Partition function of an Ising spin glass on a 3×6 cylinder

Spins σ = ±1 on sites a to r have H = −ΣJσσ′ over 33 bonds.
J = 1: bc, bh, ci, dp, ef, eq, io, kl, op, qr
J = −1: ab, ag, am, bn, cd, co, de, fr, gh, gm, hi, jk, kq, mn, no
J = 3: dj, fl, hn, ij, jp, lr, pq
J = −3: ek
Bound ln Z at kT = 4.

Bounds are rounded outwards (lower ones down, upper ones up), and the gaps between them come from the printed numbers.

As a trial state, keep only the tree ab, am, bc, dj, ek, fl, gh, hi, hn, ij, io, jp, kq, lr, mn, pq, qr. Correlations multiply along it, with t₁ = tanh(1/4) = 0.2449 and t₃ = tanh(3/4) = 0.6351, so the other bonds' J⟨σσ⟩ are: ag via mnh, t₁³t₃; bh via amn, −t₁³t₃; bn via am, t₁³; cd via bamnhij, −t₁⁵t₃³; ci via bamnh, t₁⁵t₃; co via bamnhi, −t₁⁶t₃; de via jpqk, −t₁t₃⁴; dp via j, t₃²; ef via kqrl, t₁²t₃³; eq via k, t₁t₃; fr via l, −t₃²; gm via hn, −t₁²t₃; jk via pq, t₁t₃²; kl via qr, −t₁²t₃; no via hi, t₁²t₃; op via ij, t₁t₃². Gibbs–Bogoliubov adds (t₁t₃ + t₁³ − t₁²t₃ + 2t₁t₃² + t₁²t₃³ − t₁t₃⁴ + t₁⁵t₃ − t₁⁶t₃ − t₁⁵t₃³)/T to 18 ln 2 + 9 ln cosh(1/4) + 8 ln cosh(3/4), so ln Z ≥ 14.897. Retuning the tree's correlations gives 14.970, with kq moving most, to −0.44.

If a random tree contains each bond with probability ρ, then H is the mean of tree models with couplings J/ρ, and convexity bounds ln Z from above. With the two trees
ab, ag, bc, bh, cd, ci, de, ef, eq, fl, gm, hn, ij, jk, jp, lr, no
am, bn, co, dj, dp, ek, fr, gh, hi, hn, io, kl, kq, mn, op, pq, qr
equally likely, ln Z ≤ 18 ln 2 + (25/2) ln cosh(1/2) + (7/2) ln cosh(3/2) + ln cosh(3/4) ≤ 17.231. Weighting all spanning trees by Π|J| makes ρ = |J| times the effective resistance: it runs from about 0.29 on dp to about 0.77 on pq. The unrounded values give 16.907.

Any n sites can hold Σρ ≤ n − 1, and within that limit the best ρ evens out |J|/ρ. Taking the densest part each time, and then contracting it, gives dj, dp, jp, with Σ|J| = 7 for two tree bonds; then fl, fr, lr, with Σ|J| = 7 for two tree bonds; then de, ek, eq, jk, kq, pq, with Σ|J| = 10 for three tree bonds; then ef, ij, kl, qr, with Σ|J| = 6 for two tree bonds; then hn, with Σ|J| = 3 for one tree bond; then bc, bh, bn, cd, ci, co, hi, io, no, op, with Σ|J| = 10 for four tree bonds; then the rest, with Σ|J| = 6 for three tree bonds. So ln Z ≤ 18 ln 2 + 4 ln cosh(7/8) + 3 ln cosh(5/6) + 3 ln cosh(3/4) + 4 ln cosh(5/8) + 3 ln cosh(1/2) ≤ 16.655, whatever the signs.

Splitting Z by the relative signs of some spins merges them into one, which feels the sum of their fields. Each line bounds one branch's ln Z with its own best ρ, after any constant ΣJσσ′/T among the merged spins.
f = r: field e + 6l + q; −1/4 + 17 ln 2 + ln cosh(3/2) + 2 ln cosh(7/8) + 3 ln cosh(5/6) + 3 ln cosh(3/4) + 4 ln cosh(5/8) + 3 ln cosh(1/2) ≤ 15.883
f = −r: field e − q; 1/4 + 17 ln 2 + 2 ln cosh(7/8) + 3 ln cosh(5/6) + 2 ln cosh(3/4) + 4 ln cosh(5/8) + 4 ln cosh(1/2) + ln cosh(1/4) ≤ 15.421
f = r = k: field −2e − j + 7l; −1/4 + 16 ln 2 + ln cosh(7/4) + 2 ln cosh(7/8) + 3 ln cosh(3/4) + 6 ln cosh(5/8) + 3 ln cosh(1/2) ≤ 14.8490
f = r = −k: field 4e + j + 5l + 2q; −1/4 + 16 ln 2 + ln cosh(5/4) + ln cosh(1) + 4 ln cosh(15/16) + 2 ln cosh(3/4) + 4 ln cosh(5/8) + 3 ln cosh(1/2) ≤ 15.0700
f = −r = k: field −2e − j + l − 2q; 1/4 + 16 ln 2 + 2 ln cosh(7/8) + 3 ln cosh(5/6) + 2 ln cosh(3/4) + 4 ln cosh(5/8) + 3 ln cosh(1/2) + ln cosh(1/4) ≤ 14.6071
f = −r = −k: field 4e + j − l; 1/4 + 16 ln 2 + ln cosh(1) + 2 ln cosh(7/8) + 4 ln cosh(3/4) + 4 ln cosh(5/8) + 3 ln cosh(1/2) + ln cosh(1/4) ≤ 14.6178
The table sums Z over these branches and those of further splits, giving each its own retuned tree for the lower bound. The spins are picked greedily for the upper bound, in an untimed search. Gaps are relative to ln Z − 18 ln 2, which by enumeration is 2.756.
spins merged | ln Z ≥ | ln Z ≤ | gap | time
fr | 14.944 | 16.372 | 52% | 0.3 s
frk | 15.005 | 16.191 | 43% | 0.4 s
frkd | 14.995 | 16.129 | 41% | 0.7 s
frkdi | 15.050 | 15.944 | 32% | 1 s
frkdip | 15.101 | 15.735 | 23% | 2 s
frkdipe | 15.111 | 15.653 | 20% | 4 s
frkdipen | 15.133 | 15.626 | 18% | 7 s

Of six rings of 3 bonds, agm, bhn, cio and flr are frustrated; of 15 rings of 4 bonds, 10 are frustrated. Enumeration gives the levels −35 (×10), −33 (×28), −31 (×72), −29 (×202), … and ln Z = 15.233. Bethe's choice ρ = 1 gives 15.316. At other temperatures, without branching, ln Z is bounded as follows.
T | tree ≥ | exact | reweighted ≤
16 | 12.63 | 12.66 | 12.77
8 | 13.11 | 13.21 | 13.60
2 | 21.21 | 21.61 | 26.26
1 | 37.24 | 37.76 | 49.79